Random pinning in a harmonic honeycomb lattice: the zero-point energy

Atoms of mass 1 on the infinite honeycomb lattice have one displacement x each. A site has 3 neighbours. A bond costs ½K(x_i − x_j)², with K = 1, and each site has a tether x². Independently, with probability 1/5, each tether has its stiffness multiplied by 4.
Bound the quantum ground-state energy per atom, e, with ħ = 1.

Bounds and ranges, including those in percent, are rounded outwards (lower ends down, upper ends up). Gaps and other percentages come from the printed bounds.

Let ξ = 1 or 4 be the factor on a tether's stiffness, so that ξ_k = ⟨ξᵏ⟩ = 1.6, 4, 13.6, 52. With D the force-constant matrix in mass-weighted coordinates, e = ½ tr √D per atom. This is 1.100048 to 1.100049 if every ξ = 1, and 1.653104 to 1.653105 if every ξ = 4. It is jointly concave in the ξ's and, as a trace norm, jointly convex in their square roots. By Jensen's inequality, the uniform crystal with ξ = 1.6 gives e ≤ 1.2324, and that with ξ = 1.44 = ⟨√ξ⟩² gives e ≥ 1.1986. Raising one ξ lowers D^(−1/2), and with it the slope of e in any other, so e is also concave in the probability. Two pure domains thus give e ≥ 4/5 × 1.100048 + 1/5 × 1.653104 ≥ 1.2106.

At most μ₀ = 1 mode per atom can have ω > 0. The moments μ_k = tr Dᵏ per atom are sums over closed walks on the atoms. Staying has the weight (3 + 2ξ)/m, and stepping along a bond −K/m. Using one tether j times brings a factor ξ_j:
μ₁ = 3 + 2ξ₁ = 6.2
μ₂ = 12 + 12ξ₁ + 4ξ₂ = 47.2
μ₃ = 54 + 72ξ₁ + 36ξ₂ + 8ξ₃ = 422
μ₄ = 258 + 432ξ₁ + 264ξ₂ + 24ξ₁² + 96ξ₃ + 16ξ₄ = 4204.24

Now 2e sums ω over the modes, and μ_k sums ω²ᵏ. By Hölder's inequality, e ≤ ½√(μ₀μ₁) ≤ 1.2450 and e ≥ ½√(μ₁³/μ₂) ≥ 1.1235. Polynomials that are nonnegative for ω ≥ 0 and have no odd power beyond ω, summed over the modes, do better:
(ω − 2)²(ω − 3)²(ω² + 10ω + 31) = ω⁶ − 32ω⁴ + 583ω² − 1500ω + 1116 ≥ 0, so 3000e ≤ 1116μ₀ + 583μ₁ − 32μ₂ + μ₃, or e ≤ 1.2141.
ω(ω − 3)⁴(ω³ + 12ω² + 52.2ω + 86.4) = ω⁸ − 37.8ω⁶ + 567ω⁴ − 5103ω² + 6998.4ω ≥ 0, so 13996.8e ≥ 5103μ₁ − 567μ₂ + 37.8μ₃ − μ₄, or e ≥ 1.1876.

Such polynomials with n double roots need the moments up to μ_2n, and the best roots are Gauss nodes. The moments are exact, from an expansion in the fluctuations of ξ with the listed number of terms.
n | μ_2n/μ_(2n−1) | terms | e ≥ | e ≤ | gap/upper bound | seconds from n − 1 to n
2 | 9.96 | 17 | 1.2019 | 1.2133 | 0.94% | 0.002
3 | 11.1 | 50 | 1.21023 | 1.21155 | 0.11% | 0.003
4 | 11.5 | 137 | 1.211193 | 1.211435 | 0.020% | 0.003
5 | 11.7 | 365 | 1.211384 | 1.211417 | 0.0027% | 0.006
6 | 11.8 | 950 | 1.211409 | 1.211415 | 0.00050% | 0.009
In all, 1.211409 ≤ e ≤ 1.211415.

The random mixture lies 0.061% to 0.063% above two pure domains. At other probabilities, with n = 14:
probability | μ₁ | μ₂ | e ≥ | e ≤ | excess over domains
0.1 | 5.6 | 37.6 | 1.155781 | 1.155782 | 0.036% to 0.038%
0.25 | 6.5 | 52 | 1.239194 | 1.239195 | 0.071% to 0.072%
0.5 | 8 | 76 | 1.377733 | 1.377734 | 0.083% to 0.085%
0.75 | 9.5 | 100 | 1.515695 | 1.515696 | 0.056% to 0.057%
0.9 | 10.4 | 114.4 | 1.598206 | 1.598207 | 0.025% to 0.026%